Raising a lower bound with cutting planes, one fixed square at a time: 4 electrons in 4 orbitals of TiO(NH₃) with its Ti–O bond stretched to 2.70 Å

TiO(NH₃), linear at the metal, with its Ti–O bond stretched from 1.62 to 2.70 Å. We keep 4 electrons in 4 atom-centred combinations of ROHF/def2-SVP orbitals of the triplet, and freeze the other 36. They are 1 = s(Ti), 2 = p(O→Ti), 3 = d(Ti), 4 = d′(Ti).

Let a_p and b_p remove an up and a down electron from orbital p, and E_pq = a_p†a_q + b_p†b_q. Then H = Σ h_pq E_pq + ½ Σ (pq|rs) (E_pq E_rs − δ_qr E_ps) is defined by these rounded integrals, with h_pq = h_qp and (pq|rs) = (qp|rs) = (rs|pq). Any others are set to zero. That can drop small repulsion integrals, apart from their mean field, which we add to h. With that and the rounding, this H is only a model of the active space. Energies are in millihartree.
h11 = −1019, h22 = −856, h33 = −1556, h44 = −1519, h12 = −86, h14 = −25, h24 = 35
(11|11) = 247, (11|22) = 206, (11|33) = 309, (11|44) = 307, (22|22) = 758, (22|33) = 200, (22|44) = 221, (33|33) = 677, (33|44) = 609, (44|44) = 660
(12|12) = 5, (13|13) = 8, (14|14) = 10, (24|24) = 2, (34|34) = 30
(11|12) = 5, (11|14) = −2, (22|12) = −20, (22|14) = −24, (22|24) = 5, (33|12) = 4, (33|14) = −2, (33|24) = 9, (44|12) = 6, (44|14) = −11, (44|24) = 9
(12|14) = −3, (12|24) = −2, (13|34) = 3

E₀ is the lowest energy of this finite-basis H for 4 electrons with total spin 1. ⟨H⟩ is linear in the moments γ_pq = ⟨E_pq⟩ and Γ(pq|rs) = ⟨E_pq E_rs⟩ − δ_qr γ_ps, the spin-free one- and two-electron reduced density matrices (RDMs). As H is real, we can take the state to be real, with γ_pq = γ_qp and Γ(pq|rs) = Γ(rs|pq) = Γ(qp|sr). Minimizing ⟨H⟩ over all values of the moments that meet a chosen set of necessary conditions is a semidefinite program, and gives a lower bound (the variational 2-RDM method, or bootstrap).

Our operators are the excitations E_pq, the triplet excitations M_pq = √6 b_p†a_q, the singlet pairs S_pq = b_q a_p + b_p a_q, the triplet pairs T_pq = √6 a_q a_p, the hole pairs S† and T†, and c_p = √2 a_p and c†. The square roots only clear fractions. Averaging a state over all directions of its spin leaves γ and Γ unchanged, so we always do so, for trial states too. Then γ and Γ determine the averages of our operators' products. Normal ordering gives
⟨E_pq†E_rs⟩ = δ_pr γ_qs + Γ(qp|rs)
⟨M_pq†M_rs⟩ = 3δ_pr γ_qs − Γ(qp|rs) − 2Γ(qs|rp)
⟨S_pq†S_rs⟩ = Γ(pr|qs) + Γ(ps|qr)
⟨T_pq†T_rs⟩ = Γ(pr|qs) − Γ(ps|qr)
⟨c_p†c_q⟩ = γ_pq
For holes, add 2δ_pq w_rs + 2δ_rs w_pq − δ_ps w_rq − δ_rq w_ps to each Γ(pq|rs), where w = δ − γ.

The N-representability conditions that we impose are:
- Sum rules, two for the number of electrons and one for the total spin: R = Σ γ_pp − 4, R_pq = Σ_r Γ(pq|rr) − 3γ_pq and V = Σ Γ(pq|qp) + 4 are zero.
- Box bounds: 0 ≤ γ_pp ≤ 2, 0 ≤ Γ(pp|qq) ≤ 4, and any other γ is within ±1 and Γ within ±2.
- ⟨A†A⟩ ≥ 0 for each single operator A above.
- The square O†O has ⟨O†O⟩ ≥ 0 for every real combination O of the operators in a chosen basis, so that their moment matrix ⟨A†B⟩ is positive semidefinite. It has a block for each type of operator, and the constant 1 counts as type E. Complete blocks give the P (S, T), Q (S†, T†) and G (E, M) conditions.

This H is small enough to diagonalize, so we do that first. To make a trial state, we take the main kets of the exact lowest state, and optimize and round their amplitudes. This trial state, which we don't normalize, gives an upper bound. In its kets, pq creates the singlet pair a_p†b_q† + a_q†b_p†, pp creates a_p†b_p†, and a lone p creates a_p†.
ψ = 50|11 3 4⟩ + 50|12 3 4⟩ + 25|11 2 3⟩ + 16|22 3 4⟩ + 11|44 2 3⟩ + 8|14 2 3⟩ − 7|22 1 3⟩
Its energy is U ≈ −3247.881. The orbitals hold 1.29, 0.77, 1.00 and 0.94 electrons. By the gap we mean U minus the lower bound, and by a gain or loss a rise or fall of the lower bound. We also solve with complete blocks beforehand, and use that bound and E₀ to judge our progress and decide when to stop.

We start with the operators that act on a single orbital:
Complete blocks: c, c†
Block E: 1, E11, E22, E33, E44
Block M: M11, M22, M33, M44
Block S: S11, S22, S33, S44
Block S†: S11†, S22†, S33†, S44†
The bound is then −3668.

Instead of enlarging the basis, we now add cutting planes: single conditions ⟨O†O⟩ ≥ 0, in which O has up to 4 terms with fixed coefficients. The most violated cut on a few operators is the lowest eigenvector of their moment matrix at the minimizer. We also try 1 − θ times that matrix plus θ times the trial state's, which favours an O that nearly annihilates ψ. The eigenvectors are scaled and rounded to integers.

If the square averages to −v at the minimizer and to s in ψ, then moving the minimizer a fraction v/(v + s) of the way to ψ satisfies the cut. So its gain has the ceiling gap × v/(v + s). At each step we search all the operators, in the basis or not, for small sets that give a violated cut, and shortlist up to ten by cheap estimates that use ψ. We make their cuts for θ = 0, 0.5, 0.8 and 0.95, and discard any that the minimizer satisfies. We try the rest by solving again, and keep the best. Those that we show or work through are picked afterwards: the winner, and a random sample that favours cuts from the same set. Choices are made before rounding, and ties or very near ties are broken arbitrarily. Gains, losses and computed bounds follow from the rounded gaps, so a very small gain or loss shows as zero. Moments, matrix entries, weights and other diagnostics are each rounded from unrounded values, so they can disagree in the last digits, or show as zero when small. Numbers are computed in floating point unless they are called proved. Proved bounds are rounded outwards, and the windows between them come from the printed numbers. By the minimizer we mean the optimal moments, taken near their analytic centre if they aren't unique.

The dual solution is a certificate: it writes ⟨H⟩ as the bound plus nonnegative terms, such as weighted squares. A term's slack is its value in ψ, so the slacks add up to the gap and show where the bound, or ψ, falls short. In a tight certificate, an operator's square can therefore have a large weight only if the operator nearly annihilates ψ. A certificate's split into squares isn't unique, so squares that we quote in different places can come from different splits.

Step 1. The gap is 420. We try 13 cuts, and show 5.
The minimizer has Γ(12|22) = 2 (0.20 in ψ; coefficient −40 in ⟨H⟩, counting every term with this moment). For A = E21 and B = E22,
⟨A†A⟩ = γ11 + Γ(12|21) = 0.72
⟨A†B⟩ = γ12 + Γ(12|22) = 2.82, ⟨B†B⟩ = γ22 + Γ(22|22) = 1
In ψ, these entries are 1.82; 0.97, 0.83.
θ | O | ⟨O†O⟩ | in ψ | ceiling | gain
0 | A − B | −3.9 | 0.71 | 355 | 68
0.8 | 3B − 2A | −22 | 3.1 | 368 | 72
0 | M12 + M14 + M22 | −33 | 2.4 | 392 | 66
0 | M12 + M22 | −7.7 | 1.1 | 368 | 61
0.8 | 2 S22 − S12 | −15 | 0.2 | 414 | 93
We keep the square of 2 S22 − S12. To see why S22 and S12 go together, note that S22|22 3 4⟩ = S12|12 3 4⟩. These kets have amplitudes 16 and 50 in ψ, so they cancel in S22 − 0.32 S12. Its square averages to 0.0050 in ψ, against 0.13 for S22 alone.

Step 2. The gap is 327. We try 11 cuts, and show 5.
Terms with most slack, taking at most one from each block: 40(2 − Γ(14|22)) has 69; 14(2 − Γ(14|44)) has 27.
The minimizer has Γ(14|22) = 2 (0.27 in ψ; coefficient −48 in ⟨H⟩). For A = E14 and B = E22,
⟨A†A⟩ = γ44 + Γ(14|41) = 0
⟨A†B⟩ = Γ(14|22) = 2, ⟨B†B⟩ = γ22 + Γ(22|22) = 1
In ψ, these entries are 0.51; 0.27, 0.83.
θ | O | ⟨O†O⟩ | in ψ | ceiling | gain
0 | A − B | −3.0 | 0.80 | 258 | 45
0.8 | 2A − B | −7.0 | 1.8 | 260 | 18
0.8 | E22 − E41 | −3.0 | 1.1 | 239 | 45
0.5 | M12 + M14 | −13 | 1.1 | 301 | 35
0.8 | 2 M12 + M42 | −22 | 1.1 | 311 | 24
We keep the square of E14 − E22.

Step 3. The gap is 282.0. We try 11 cuts, and show 5.
Slack in each block or other part of the certificate, leaving out any that rounds to zero: box bounds 165, single operators 18, E 23, cuts 19, M 11, S 8, S† 9, c 20, c† 9.
The minimizer has Γ(11|24) = 2 (−0.29 in ψ; coefficient 0 in ⟨H⟩) and Γ(12|41) = 2 (0.21 in ψ; coefficient −6 in ⟨H⟩). For A = M12 and B = M14,
⟨A†A⟩ = 3γ22 − 2Γ(11|22) − Γ(12|21) = 0.62
⟨A†B⟩ = 3γ24 − 2Γ(11|24) − Γ(12|41) = −7.78, ⟨B†B⟩ = 3γ44 − 2Γ(11|44) − Γ(14|41) = 0.34
In ψ, these entries are 0.24; −0.06, 0.95.
θ | O | ⟨O†O⟩ | in ψ | ceiling | gain
0 | A + B | −15 | 1.1 | 263 | 39.9
0.95 | 2A + B | −28 | 1.7 | 266 | 34.9
0.95 | 2 M11 + 2 M21 + M42 | −80 | 2.0 | 275 | 6.7
0.8 | 2 M14 + M44 | −20 | 5.6 | 220 | 29.5
0.5 | S14 − S44 | −6.3 | 0.47 | 262 | 28.4
We keep the square of M12 + M14.

Step 4. The gap is 242.1. We try 16 cuts, and show 7.
The minimizer has Γ(22|24) = 2 (−0.01 in ψ; coefficient 10 in ⟨H⟩). For A = S22†, B = S24† and C = S12†,
⟨A†A⟩ = 4 − 4γ22 + 2Γ(22|22) = 0
⟨A†B⟩ = −2γ24 + 2Γ(22|24) = 5.09, ⟨B†B⟩ = 2 − γ22 − γ44 + Γ(22|44) + Γ(24|42) = 0
⟨A†C⟩ = −2γ12 + 2Γ(12|22) = −1.36, ⟨B†C⟩ = −γ14 + Γ(12|24) + Γ(14|22) = 3.33, ⟨C†C⟩ = 2 − γ11 − γ22 + Γ(11|22) + Γ(12|21) = 1.28
In ψ, these entries are 1.05; 0.26, 0.52; −1.14, −0.24, 1.24.
θ | O | ⟨O†O⟩ | in ψ | ceiling | gain
0 | 2A − 2B + C | −58 | 1.8 | 235 | 25.9
0.8 | C + A − B | −18 | 0.5 | 236 | 35.9
0.95 | 3A + 2C − 2B | −99 | 1.6 | 238 | 32.8
0.95 | 5 M12 + 2 M22 + 2 M42 + M24 | −201 | 3.5 | 238 | 23.5
0 | M14 + M44 | −8.7 | 3.2 | 177 | 25.9
0 | M41 + M44 | −8.7 | 5.9 | 144 | 25.5
0.5 | 2 S24 − S11 + S44 | −32 | 1.4 | 232 | 20.6
We keep the square of S12† + S22† − S24†. The operator S22† + 1.4 S12† puts an electron into the bonding combination of p(O→Ti) and s(Ti), φ2 + 1.4φ1 (where φ_p is orbital p), which already holds 1.84 electrons. So its square averages to only 0.30 in ψ, against 1.1 for S22† alone.

Step 5. The gap is 206.2. We try 15 cuts, and show 6.
Slack by part: box bounds 97, single operators 17, E 24, cuts 23, M 6, S 7, S† 9, c 20, c† 3.
Terms with most slack: 18(2 − Γ(14|44)) has 35; the square of E22 + 0.53 E11 − 1.55 + … with weight 246 has 22.
The minimizer has Γ(14|44) = 2 (0.08 in ψ; coefficient −22 in ⟨H⟩). For A = S14 and B = S44,
⟨A†A⟩ = Γ(11|44) + Γ(14|41) = 1.67
⟨A†B⟩ = 2Γ(14|44) = 4, ⟨B†B⟩ = 2Γ(44|44) = 0
In ψ, these entries are 0.72; 0.15, 0.05.
θ | O | ⟨O†O⟩ | in ψ | ceiling | gain
0 | A − B | −6.3 | 0.47 | 192 | 28.5
0.8 | 2B − A | −14 | 0.3 | 202 | 32.3
0.95 | 3 M14 + M44 | −30 | 10 | 155 | 24.2
0.8 | S14 − S22 + S33 − S44 | −22 | 0.7 | 200 | 25.5
0.5 | 2 S14† − S22† + S33† − S44† | −41 | 5.1 | 183 | 23.0
0.5 | S14† − S44† | −6.3 | 1.5 | 167 | 27.0
We keep the square of 2 S44 − S14.

Step 6. The gap is 173.9. We try 16 cuts, and show 7.
The minimizer has Γ(12|42) = 2 (−0.04 in ψ; coefficient −4 in ⟨H⟩) and Γ(13|43) = −2 (0.00 in ψ; coefficient 6 in ⟨H⟩). For A = S14†, B = S22† and C = S33†,
⟨A†A⟩ = 2 − γ11 − γ44 + Γ(11|44) + Γ(14|41) = 1.67
⟨A†B⟩ = 2Γ(12|42) = 4, ⟨B†B⟩ = 4 − 4γ22 + 2Γ(22|22) = 0
⟨A†C⟩ = 2Γ(13|43) = −4, ⟨B†C⟩ = 2Γ(23|23) = 0, ⟨C†C⟩ = 4 − 4γ33 + 2Γ(33|33) = 0
In ψ, these entries are 0.49; −0.07, 1.05; 0, 0, 0.
θ | O | ⟨O†O⟩ | in ψ | ceiling | gain
0 | A − B + C | −14 | 1.7 | 155 | 14.3
0.8 | 2A + 2C − B | −41 | 3.3 | 161 | 15.5
0.95 | 3C + A | −22 | 0.5 | 170 | 11.1
0.95 | 4 E43 + E31 | −16 | 1.9 | 155 | 12.0
0.5 | M21 − M41 + M42 | −22 | 2.2 | 158 | 9.0
0 | S14 − S22 + S33 | −14 | 1.0 | 162 | 14.3
0.8 | S11† − S24† | −7.3 | 0.27 | 168 | 9.9
We keep the square of 2 S14† + 2 S33† − S22†.

Step 7. The gap is 158.4. We try 14 cuts, and show 4.
The minimizer has Γ(13|34) = −2 (−0.17 in ψ; coefficient 6 in ⟨H⟩). For A = E13 and B = E43,
⟨A†A⟩ = γ33 + Γ(13|31) = 0
⟨A†B⟩ = Γ(13|34) = −2, ⟨B†B⟩ = γ33 + Γ(34|43) = 0
In ψ, these entries are 0.39; −0.174, 0.08.
θ | O | ⟨O†O⟩ | in ψ | ceiling | gain
0 | A + B | −4.0 | 0.12 | 154 | 11.9
0.95 | 2B + A | −8.0 | 0.01 | 158 | 12.0
0.5 | M14 + M21 | −10 | 2.1 | 131 | 9.6
0.8 | 2 M41 − 2 M42 − M21 | −65 | 4.4 | 148 | 4.0
We keep the square of 2 E43 + E13. Note that E43|11 2 3⟩ = −E13|12 3 4⟩. These kets have amplitudes 25 and 50 in ψ, so they cancel in E43 + 0.5 E13. Its square averages to 0.0025 in ψ, against 0.078 for E43 alone.

Step 8. The gap is 146.4. We try 14 cuts, and show 6.
The minimizer has Γ(12|14) = 2 (0.10 in ψ; coefficient −6 in ⟨H⟩). For A = S11† and B = S24†,
⟨A†A⟩ = 4 − 4γ11 + 2Γ(11|11) = 0
⟨A†B⟩ = 2Γ(12|14) = 4, ⟨B†B⟩ = 2 − γ22 − γ44 + Γ(22|44) + Γ(24|42) = 0.67
In ψ, these entries are 0.159; 0.2004, 0.516.
θ | O | ⟨O†O⟩ | in ψ | ceiling | gain
0 | A − B | −7.3 | 0.27 | 141 | 9.9
0.95 | 2A − B | −15 | 0.4 | 143 | 11.0
0.95 | 3 M12 + M41 | −24 | 2.3 | 134 | 5.9
0 | M14 + M21 | −10 | 2.1 | 121 | 9.6
0.5 | M21 − M41 + M42 | −22 | 2.2 | 133 | 2.8
0 | T12† − T14† | −6.9 | 1.1 | 126 | 6.5
We keep the square of 2 S11† − S24†. Note that S11†|44 2 3⟩ = 2 S24†|11 3 4⟩. These kets have amplitudes 11 and 50 in ψ, so they cancel in S11† − 0.44 S24†. Its square averages to 0.083 in ψ, against 0.16 for S11† alone.

Step 9. The gap is 135.4. We try 13 cuts, and show 8.
Terms with most slack: the square of E22 + 0.53 E11 + 0.04 E44 − 1.57 with weight 254 has 22; the square of c2 − 0.82 c1 + 0.57 c4 with weight 74 has 20; the square of E14 − E22 with weight 20 has 16.
The minimizer has Γ(12|44) = −1.54 (0.75 in ψ; coefficient 12 in ⟨H⟩) and Γ(12|33) = 2 (0.77 in ψ; coefficient 8 in ⟨H⟩). For A = E21, B = E33 and C = E44,
⟨A†A⟩ = γ11 + Γ(12|21) = 0
⟨A†B⟩ = Γ(12|33) = 2, ⟨B†B⟩ = γ33 + Γ(33|33) = 1
⟨A†C⟩ = Γ(12|44) = −1.54, ⟨B†C⟩ = Γ(33|44) = 1, ⟨C†C⟩ = γ44 + Γ(44|44) = 1
In ψ, these entries are 1.824; 0.77, 1; 0.75, 0.942, 0.967.
θ | O | ⟨O†O⟩ | in ψ | ceiling | gain
0 | 3A − 2B + 2C | −42 | 17 | 96 | 6.3
0.5 | A − B + C | −7.1 | 1.9 | 107 | 7.0
0.8 | 4B − 3C − 2A | −49 | 6.1 | 120 | 7.0
0.95 | 5B − 4C − A | −31 | 2.9 | 124 | 6.9
0.8 | E12 + E14 | −3.5 | 1.9 | 88 | 4.1
0.95 | 2 E33 − E21 | −4.0 | 2.7 | 81 | 3.6
0.95 | 2 M41 − 2 M42 − M21 | −65 | 4.4 | 127 | 4.0
0.95 | S12† + S22† | −3.3 | 0.02 | 135 | 6.8
We keep the square of 4 E33 − 3 E44 − 2 E21. Note that E44|12 3 4⟩ = E33|12 3 4⟩. So this ket of ψ is annihilated by E44 − E33. Its square averages to 0.084 in ψ, against 1.0 for E44 alone.

Step 10. The gap is 128.4. We try 15 cuts, and show 6.
Slack by part: box bounds 15, single operators 14, E 24, cuts 26, M 9, S 8, S† 8, c 20, c† 4.
The minimizer has Γ(12|41) = −2 (0.21 in ψ; coefficient −6 in ⟨H⟩) and γ24 = −0.56 (−0.14 in ψ; coefficient 70 in ⟨H⟩). For A = T12† and B = T14†,
⟨A†A⟩ = 6 − 3γ11 − 3γ22 + Γ(11|22) − Γ(12|21) = 2
⟨A†B⟩ = −3γ24 + Γ(11|24) − Γ(12|41) = 4.42, ⟨B†B⟩ = 6 − 3γ11 − 3γ44 + Γ(11|44) − Γ(14|41) = 0.33
In ψ, these entries are 0.06; −0.07, 0.89.
θ | O | ⟨O†O⟩ | in ψ | ceiling | gain
0 | A − B | −6.5 | 1.1 | 110 | 6.5
0.95 | 4A − B | −3.0 | 2.4 | 71 | 0.7
0.8 | E12 + E14 | −3.4 | 1.9 | 82 | 3.6
0.95 | 3 E22 − 2 E21 − E41 | −15 | 3.2 | 106 | 9.3
0.95 | 2 M21 − 2 M22 + M42 | −39 | 3.6 | 118 | 2.6
0.8 | S12† + S22† | −3.3 | 0.02 | 128 | 6.5
We keep the square of 3 E22 − 2 E21 − E41.

Step 11. The gap is 119.1. We try 19 cuts, and show 6.
The minimizer has Γ(12|42) = 2 (−0.04 in ψ; coefficient −4 in ⟨H⟩). For A = M21, B = M42 and C = M22,
⟨A†A⟩ = 3γ11 − 2Γ(11|22) − Γ(12|21) = 0.54
⟨A†B⟩ = −3Γ(12|42) = −6, ⟨B†B⟩ = 3γ22 − 2Γ(22|44) − Γ(24|42) = 2
⟨A†C⟩ = 3γ12 − 3Γ(12|22) = 1.89, ⟨B†C⟩ = −3Γ(22|24) = 3.36, ⟨C†C⟩ = 3γ22 − 3Γ(22|22) = 3
In ψ, these entries are 1.80; 0.11, 1.37; 1.709, 0.037, 2.112.
θ | O | ⟨O†O⟩ | in ψ | ceiling | gain
0 | 2A + 2B − C | −56 | 8.7 | 103 | 2.0
0.5 | A − C + B | −17 | 2.0 | 107 | 2.2
0.95 | 3A − 3C + B | −56 | 6.3 | 107 | 2.5
0.95 | 4 E42 + E11 − E21 | −26 | 5.2 | 99 | 2.8
0.5 | 4 S22 − S12 | −1.5 | 0.15 | 108 | 2.1
0 | 2 S22† + S12† | −3.6 | 0.91 | 95 | 13.6
We keep the square of 2 S22† + S12†. The operator S12† + 0.7 S22† puts an electron into the bonding combination of s(Ti) and p(O→Ti), φ1 + 0.7φ2, which already holds 1.84 electrons. So its square averages to only 0.17 in ψ, against 1.2 for S12† alone.

Steps 12 to 16, showing only what we keep:
step | gap | θ | O | ⟨O†O⟩ | in ψ | ceiling | gain
12 | 105.5 | 0 | 4 S22 − S12 | −1.9 | 0.15 | 98 | 11.9
13 | 93.6 | 0 | M21 − M41 | −2.4 | 3.0 | 42 | 4.1
14 | 89.5 | 0.95 | 3 S22 − S14 | −21 | 2.3 | 81 | 1.7
15 | 87.8 | 0 | E31 − E34 | −0.68 | 0.53 | 49 | 2.0
16 | 85.8 | 0 | T12† − T14† | −2.1 | 1.1 | 56 | 1.6

With 16 cuts, the bound is −3332.1 and the gap is 84.2. We stop here to keep the program small. These are the cuts' weights in the final certificate, and what each is now worth:
step | gain when added | weight now | loss if removed now
1 | 93 | 4.6 | 2.5
2 | 45 | 20 | 49.4
3 | 39.9 | 6.5 | 40.1
4 | 35.9 | 2.0 | 32.0
5 | 32.3 | 2.2 | 32.5
6 | 15.5 | 0.37 | 10.8
7 | 12.0 | 3.4 | 14.2
8 | 11.0 | 0.75 | 10.5
9 | 7.0 | 0.14 | 6.7
10 | 9.3 | 0 | 0.0
11 | 13.6 | 7.1 | 31.0
12 | 11.9 | 4.9 | 7.4
13 | 4.1 | 2.5 | 4.4
14 | 1.7 | 0.083 | 1.8
15 | 2.0 | 3.9 | 2.2
16 | 1.6 | 1.0 | 1.6
Putting the cuts' terms into the basis instead (18 more operators), so that the solver can choose the coefficients, leaves a gap of 34.6.

Completing every block, which gives all of P, Q and G, would leave a gap of 2.199. Adding the T1 and T2 conditions as well, ⟨O†O + OO†⟩ ≥ 0 for every cubic O, would leave 0.281.

For a proof in whole numbers, we take the conditions that we chose, and leave out operators or split blocks wherever that loses little. We then search for whole numbers near their sum-of-squares certificate for 10⟨H⟩, by lattice reduction and simulated annealing, having found nothing good enough for 2⟨H⟩ or 4⟨H⟩. Each Gram matrix Z below is given by its lower triangle. It is positive semidefinite, since in Gaussian elimination every pivot is positive, and so Σ Z_AB ⟨A†B⟩ ≥ 0.

1: 7408
E22: −4078 2287
E11: −3010 1662 1224
E44: −527 250 209 76
Pivots: 7408, 42, 0.38, 0.03

S33†: 95
S44†: 75 90
S11†: 20 25 20
S22†: 8 5 12 10
Pivots: 95, 31, 13, 0.47

c2: 501
c1: −391 306
c4: 343 −268 235
Pivots: 501, 0.85, 0.06

Single squares, with |O|² = O†O: 200|E14 − E22|² + 46|2 E43 + E13|² + |4 E33 − 3 E44 − 2 E21|² + 62|E31 − E34|² + 69|M12 + M14|² + 29|M21 − M41|² + 28|S23|² + 47|2 S22 − S12|² + 22|2 S44 − S14|² + 47|4 S22 − S12|² + 82|S34†|² + 20|S12† + S22† − S24†|² + 7|2 S11† − S24†|² + 4|2 S14† + 2 S33† − S22†|² + 68|2 S22† + S12†|² + 10|T12† − T14†|²
Sum rules: −5797 R − 71 R11 + 104 R12 − 40 R14 − 1189 R22 + 180 R24 + 3161 R33 + 2871 R44 − 14 V
Subtract the averages of all these from 10⟨H⟩. For example, these coefficients of 10⟨H⟩ split as follows:
γ12: −1720 = −624 (single squares) − 782 (c) − 312 (sum rules) − 2 (remainder)
γ14: −500 = −84 (single squares) − 536 (c) + 120 (sum rules)
γ24: 700 = 554 (single squares) + 686 (c) − 540 (sum rules)
Γ(11|12): 100 = 104 (sum rules) − 4 (remainder)
Γ(12|22): −400 = −504 (single squares) + 104 (sum rules)
Γ(12|33): 80 = −16 (single squares) + 104 (sum rules) − 8 (remainder)
Γ(12|44): 120 = 12 (single squares) + 104 (sum rules) + 4 (remainder)
Γ(14|22): −480 = −440 (single squares) − 40 (sum rules)
Γ(34|43): 300 = 328 (single squares) − 28 (sum rules)
The remainder is −33306 − 2γ12 − 4Γ(11|12) + 2Γ(12|12) − 4Γ(12|14) − 8Γ(12|33) − 8Γ(12|42) + 4Γ(12|44) − 4Γ(13|43) − 2Γ(14|41) − 4Γ(14|44) + 14Γ(22|22) + Γ(22|44) + 21Γ(24|42) + 2Γ(44|44), which by the box bounds is at least −33430.
So E₀ ≥ −33430/10. The computed bound was −3332.1, so this shorter proof gives up 10.9.

With the trial state, we have proved −3343.0 ≤ E₀ ≤ −3247.8, a window of 95.2. Our earlier diagonalization gave E₀ ≈ −3248.2, so the lower bound is off by 94.8 and the upper by 0.4.